8 repelling beads joined by 11 springs

Classical beads a to h move in a plane. Each of the springs ab, bc, bd, bg, cd, cf, de, ef, eg, eh, fg has the energy r²/2, and each of the 28 pairs of beads adds 1/r², r being their distance. Springs can cross. Enclose the lowest energy E₀.

Bounds are rounded outwards (lower ones down, upper ones up), the best c down, and energies in other dimensions up. Unless stated otherwise, gaps come from the printed bounds.

For any w > 0, 1/r² ≥ m(w) − wr²/2 with m = √(2w), and equality at w = 2/r⁴. Giving each pair a weight w leaves Σ m(w) plus a quadratic form in the positions, with the matrix Ω = L − L(w), where L is the springs' graph Laplacian and L(w) that of the weights. So Ω ⪰ 0 proves E₀ ≥ Σ m(w).

Equal weights. The degrees are 1, 4, 3, 3, 4, 3, 3, 1, and det(λ − L) = λ(λ³ − 10λ² + 28λ − 20)(λ⁴ − 12λ³ + 48λ² − 72λ + 30). Its lowest nonzero root, 0.66559, must cover the eigenvalue 8w of L(w), so w = 0.08319 (rounded down) and E₀ ≥ 11.42.

Paths. There are 11, 12, 4, 1 pairs at graph distances D = 1, 2, 3, 4. Try w = c/D⁴. By Cauchy–Schwarz a pair's r² is at most D times the sum of r² along a shortest path, so it loads each spring there by c/D³, shared equally among such paths. The loads, divided by c, are
ab eh: 1 + 3/8 + 2/27 + 1/64 = 1.4647
bg de: 1 + 3/8 + (3/2)/27 + (1/2)/64 = 1.4384
bd eg: 1 + 2/8 + 1/27 + (1/2)/64 = 1.2948
cf: 1 + 2/8 + 1/27 = 1.287
bc ef: 1 + 2/8 + (1/2)/27 = 1.2685
cd fg: 1 + 1/8 + (1/2)/27 = 1.1435
Loads up to 1 keep Ω ⪰ 0, so c ≈ 0.6827. The unrounded c gives m ≈ 1.1685, 0.2921, 0.1298, 0.0730 and E₀ ≥ 16.95. Testing Ω directly allows c = 0.751, for 17.77.

Free weights. E is convex in the Gram matrix of the beads, so its minimum in 7 dimensions is easy to find, and its unrounded distances give the best w, here rounded down.
pairs | D | r | w | m | r in 2D
ab eh | 1 | 1.337 | 0.626 | 1.1189 | 1.32–1.33
bc ef | 1 | 1.293 | 0.715 | 1.1958 | 1.16–1.49
bd eg | 1 | 1.302 | 0.695 | 1.1790 | 1.08–1.16
bg de | 1 | 1.392 | 0.532 | 1.0315 | 1.52–1.53
cd fg | 1 | 1.244 | 0.833 | 1.2907 | 1.05–1.70
cf | 1 | 1.327 | 0.644 | 1.1349 | 1.45
ac fh | 2 | 2.434 | 0.0569 | 0.3373 | 2.28–2.57
ad gh | 2 | 2.474 | 0.0534 | 0.3268 | 2.30–2.40
ag dh | 2 | 2.504 | 0.0508 | 0.3187 | 2.66–2.86
be | 2 | 2.070 | 0.108 | 0.4648 | 2.44
bf ce | 2 | 1.939 | 0.141 | 0.5310 | 2.21–2.36
cg df | 2 | 1.776 | 0.201 | 0.6340 | 1.14–2.15
dg | 2 | 1.727 | 0.224 | 0.6693 | 1.11
ae bh | 3 | 3.349 | 0.0158 | 0.1778 | 3.70–3.73
af ch | 3 | 3.214 | 0.0187 | 0.1934 | 3.52–3.65
ah | 4 | 4.562 | 0.00461 | 0.0960 | 4.94
Ω has the diagonal 0.174, 1.167, 0.39, 0.411, 1.167, 0.39, 0.411, 0.174, and exact elimination finds only the positive pivots 0.174, 0.362, 0.299, 0.05, 0.05, 0.004, 0.001. So E₀ ≥ 19.03. Weights of 14 digits (<0.01 s) give 19.04, and with the best of 150 descents in 2D,
19.04 ≤ E₀ ≤ 20.38.

Relative to the upper bound, the gap is 44% with equal weights, 17% with paths, 13% with the best c and 6.6% with free weights. The relaxed optimum spans 3 dimensions (numerically), with Σx² = 13.0, 2.67, 1.88 along its principal axes. The trial has Σx² = 16.3, 3.68. Of the gap, from unrounded values, 1.2% is the quadratic form Ω, and the tangents lose 98.8%, led by the rows of cd (25.6%), cg (23.9%) and dg (21.2%). The best energies found in 1D (28.98) and in 3D (19.05) obey the same bound.